Ternary alloy on the stretched triangular lattice: how to share the energy among clusters

The infinite stretched triangular lattice consists of the integer points (x, y) with x + y even, with metric R² = x² + 5y². Each site holds an atom X, Y or Z. An X or Y has the energy −μ, and a pair of them has V, labelled by its symmetry class and species. Z has no energy.

class | R² | example | pairs per site
1 | 4 | (0,0) to (2,0) | 1
2 | 6 | (0,0) to (1,1) | 2

Bound the ground-state energy per site, E₀, for (V₁_XX, V₁_YY, V₁_XY, V₂_XX, V₂_YY, V₂_XY, μ_X, μ_Y) = (5, 1, −4, 2, 2, 3, 2, 7), (3, 3, 1, −1, 1, 1, 2, 4) and (3, 1, 3, 2, 3, 2, 8, 8).

With θ and P the fractions of sites and of ordered pairs that hold those species, the energy per site is E = V₁_XX P₁_XX + V₁_YY P₁_YY + 2V₁_XY P₁_XY + 2V₂_XX P₂_XX + 2V₂_YY P₂_YY + 4V₂_XY P₂_XY − μ_X θ_X − μ_Y θ_Y. If a cluster's energy ε averages to E over its symmetry images, then E₀ ≥ min ε. Equal shares divide each coefficient by the number of such terms in the cluster. Optimized shares, from a linear program, move weight between terms that are congruent under the lattice's symmetries. Consistent marginals also allow differences of congruent products that are not in H, which average to zero too. Every bound is checked exactly on all states. The clusters need not be nested, and a site's letter also stands for its value.

sites | cluster | terms in θ_X, θ_Y, P₁_XX, P₁_YY, P₁_XY, P₂_XX, P₂_YY, P₂_XY | states up to symmetry
4 | a (1,−1), b (0,0), c (2,0), d (1,1) | 4, 4, 1, 1, 2, 4, 4, 8 | 36
5 | a (0,0), b (2,0), c (1,1), d (0,2), e (2,2) | 5, 5, 2, 2, 4, 4, 4, 8 | 81
6 | a (0,0), b (2,0), c (−1,1), d (3,1), e (0,2), f (2,2) | 6, 6, 2, 2, 4, 4, 4, 8 | 216
7 | a (0,0), b (2,0), c (−1,1), d (1,1), e (3,1), f (0,2), g (2,2) | 7, 7, 4, 4, 8, 8, 8, 16 | 648

The 4-site cluster can be checked by hand. The table below lists its states up to symmetry, with their sums of the terms in θ_X, θ_Y, P₁_XX, P₁_YY, P₁_XY, P₂_XX, P₂_YY, P₂_XY, and their energies.
For (5, 1, −4, 2, 2, 3, 2, 7), equal shares for (θ_X, θ_Y, P₁_XX, P₁_YY, P₁_XY, P₂_XX, P₂_YY, P₂_XY) are (−1/2, −7/4, 5, 1, −4, 1, 1, 3/2), which gives ε₁ ≥ −25/4. Adding −(13/8)(aˣ + dˣ) + (13/8)(bˣ + cˣ) − (3/8)(aʸ + dʸ) + (3/8)(bʸ + cʸ) (aˣ is 1 if a holds X, and otherwise 0), which averages to 0, gives ε₁′ ≥ −17/4.
For (3, 3, 1, −1, 1, 1, 2, 4), equal shares are (−1/2, −1, 3, 3, 1, −1/2, 1/2, 1/2), which gives ε₂ ≥ −5/2. Adding (5/6)(aˣ + dˣ) − (5/6)(bˣ + cˣ) + (1/3)(aʸ + dʸ) − (1/3)(bʸ + cʸ), which averages to 0, gives ε₂′ ≥ −5/3.
For (3, 1, 3, 2, 3, 2, 8, 8), equal shares are (−2, −2, 3, 1, 3, 1, 3/2, 1), which gives ε₃ ≥ −4. Adding (3/4)(aˣ + dˣ) − (3/4)(bˣ + cˣ) + (1/4)(aʸ + dʸ) − (1/4)(bʸ + cʸ) + (3/8)(aʸbˣ + aʸcˣ + bˣdʸ + cˣdʸ) − (3/8)(aˣbʸ + aˣcʸ + bʸdˣ + cʸdˣ), which averages to 0, gives ε₃′ ≥ −7/2.

abcd | sums of its terms | 4ε₁ | 8ε₁′ | 2ε₂ | 6ε₂′ | 2ε₃ | 8ε₃′
ZZZZ | 0, 0, 0, 0, 0, 0, 0, 0 | 0 | 0 | 0 | 0 | 0 | 0
ZZZX | 1, 0, 0, 0, 0, 0, 0, 0 | −2 | −17 | −1 | 2 | −4 | −10
ZZZY | 0, 1, 0, 0, 0, 0, 0, 0 | −7 | −17 | −2 | −4 | −4 | −14
ZZXZ | 1, 0, 0, 0, 0, 0, 0, 0 | −2 | 9 | −1 | −8 | −4 | −22
ZZXX | 2, 0, 0, 0, 0, 1, 0, 0 | 0 | 0 | −3 | −9 | −6 | −24
ZZXY | 1, 1, 0, 0, 0, 0, 0, 1 | −3 | 4 | −2 | −9 | −6 | −25
ZZYZ | 0, 1, 0, 0, 0, 0, 0, 0 | −7 | −11 | −2 | −8 | −4 | −18
ZZYX | 1, 1, 0, 0, 0, 0, 0, 1 | −3 | −16 | −2 | −3 | −6 | −23
ZZYY | 0, 2, 0, 0, 0, 0, 1, 0 | −10 | −20 | −3 | −9 | −5 | −20
ZXXZ | 2, 0, 1, 0, 0, 0, 0, 0 | 16 | 58 | 4 | 2 | −2 | −20
ZXXX | 3, 0, 1, 0, 0, 2, 0, 0 | 22 | 57 | 1 | −2 | −2 | −14
ZXXY | 2, 1, 1, 0, 0, 0, 0, 2 | 21 | 65 | 4 | 4 | −2 | −12
ZXYZ | 1, 1, 0, 0, 1, 0, 0, 0 | −25 | −34 | −1 | −10 | −2 | −16
ZXYX | 2, 1, 0, 0, 1, 1, 0, 1 | −17 | −31 | −2 | −8 | −2 | −13
ZXYY | 1, 2, 0, 0, 1, 0, 1, 1 | −22 | −31 | −1 | −8 | −1 | −7
ZYYZ | 0, 2, 0, 1, 0, 0, 0, 0 | −10 | −14 | 2 | 2 | −6 | −28
ZYYX | 1, 2, 0, 1, 0, 0, 0, 2 | 0 | −7 | 3 | 10 | −6 | −28
ZYYY | 0, 3, 0, 1, 0, 0, 2, 0 | −9 | −15 | 2 | 4 | −4 | −18
XZZX | 2, 0, 0, 0, 0, 0, 0, 0 | −4 | −34 | −2 | 4 | −8 | −20
XZZY | 1, 1, 0, 0, 0, 0, 0, 0 | −9 | −34 | −3 | −2 | −8 | −24
XZXX | 3, 0, 0, 0, 0, 2, 0, 0 | 2 | −9 | −5 | −10 | −8 | −26
XZXY | 2, 1, 0, 0, 0, 1, 0, 1 | −1 | −5 | −4 | −10 | −8 | −27
XZYX | 2, 1, 0, 0, 0, 0, 0, 2 | 1 | −21 | −2 | 2 | −8 | −28
XZYY | 1, 2, 0, 0, 0, 0, 1, 1 | −6 | −25 | −3 | −4 | −7 | −25
XXXX | 4, 0, 1, 0, 0, 4, 0, 0 | 28 | 56 | −2 | −6 | −2 | −8
XXXY | 3, 1, 1, 0, 0, 2, 0, 2 | 27 | 64 | 1 | 0 | −2 | −6
XXYX | 3, 1, 0, 0, 1, 2, 0, 2 | −9 | −28 | −3 | −6 | −2 | −10
XXYY | 2, 2, 0, 0, 1, 1, 1, 2 | −14 | −28 | −2 | −6 | −1 | −4
XYYX | 2, 2, 0, 1, 0, 0, 0, 4 | 10 | 0 | 4 | 18 | −6 | −28
XYYY | 1, 3, 0, 1, 0, 0, 2, 2 | 1 | −8 | 3 | 12 | −4 | −18
YZZY | 0, 2, 0, 0, 0, 0, 0, 0 | −14 | −34 | −4 | −8 | −8 | −28
YZXY | 1, 2, 0, 0, 0, 0, 0, 2 | −4 | −1 | −3 | −10 | −8 | −28
YZYY | 0, 3, 0, 0, 0, 0, 2, 0 | −13 | −29 | −4 | −10 | −6 | −22
YXXY | 2, 2, 1, 0, 0, 0, 0, 4 | 26 | 72 | 4 | 6 | −2 | −4
YXYY | 1, 3, 0, 0, 1, 0, 2, 2 | −19 | −28 | −1 | −6 | 0 | 2
YYYY | 0, 4, 0, 1, 0, 0, 4, 0 | −8 | −16 | 2 | 6 | −2 | −8

For (5, 1, −4, 2, 2, 3, 2, 7), take species Y at (0,0); species X at (0,2); otherwise species Z, with periods (4,0), (2,2) (4-site cell). Its moments (θ_X, θ_Y, P₁_XX, P₁_YY, P₁_XY, P₂_XX, P₂_YY, P₂_XY) are (1/4, 1/4, 0, 0, 1/4, 0, 0, 0), so E₀ ≤ −17/4. The table gives a lowest state of each cluster under equal shares, and its lower bounds. Gaps, in brackets, are relative to the ordering energy (a uniformly random configuration’s energy minus this one’s), −1 + 17/4 = 13/4. Consistent marginals gain nothing over optimized shares on these clusters.

sites | lowest state | equal | optimized
4 | ZXYZ | −25/4 (62%) | −17/4
5 | XYZXY | −38/5 (103%) | −17/4
6 | XYZZXY | −7 (85%) | −9/2 (7.7%)
7 | XYZZZXY | −32/7 (9.9%) | −17/4

So E₀ = −17/4. On 4 sites equal shares pick ZXYZ, which, averaged over the cluster's symmetries, gives ⟨bˣ⟩ = 1/2 but ⟨aˣ⟩ = 0, although these are congruent.

For (3, 3, 1, −1, 1, 1, 2, 4), take species Y where x ≡ 0, 1 mod 6; species X for 3, 4; otherwise species Z (6-site cell). Its moments are (1/3, 1/3, 0, 0, 1/6, 1/6, 1/6, 0), so E₀ ≤ −5/3. Gaps, in brackets, are relative to the ordering energy, −2/3 + 5/3 = 1. Consistent marginals gain nothing over optimized shares on these clusters.

sites | lowest state | equal | optimized
4 | XZXX | −5/2 (83%) | −5/3
5 | ZXXZX | −11/5 (53%) | −5/3
6 | ZXYXZX | −8/3 (100%) | −5/2 (83%)
7 | XYXZYXY | −29/14 (40%) | −5/3

So E₀ = −5/3.

For (3, 1, 3, 2, 3, 2, 8, 8), take species Y where x ≡ 0 mod 2; otherwise species Z (2-site cell). Its moments are (0, 1/2, 0, 1/2, 0, 0, 0, 0), so E₀ ≤ −7/2. Gaps, in brackets, are relative to the ordering energy, −20/9 + 7/2 = 23/18. Consistent marginals gain nothing over optimized shares on these clusters.

sites | lowest state | equal | optimized
4 | XZZX | −4 (39%) | −7/2
5 | YYZYY | −27/5 (149%) | −7/2
6 | YYZZYY | −13/3 (65%) | −4 (39%)
7 | YYXZXYY | −61/14 (67%) | −7/2

So E₀ = −7/2.

The linear programs for the two largest clusters took 0.09 s on 6 sites and 0.2 s on 7 sites.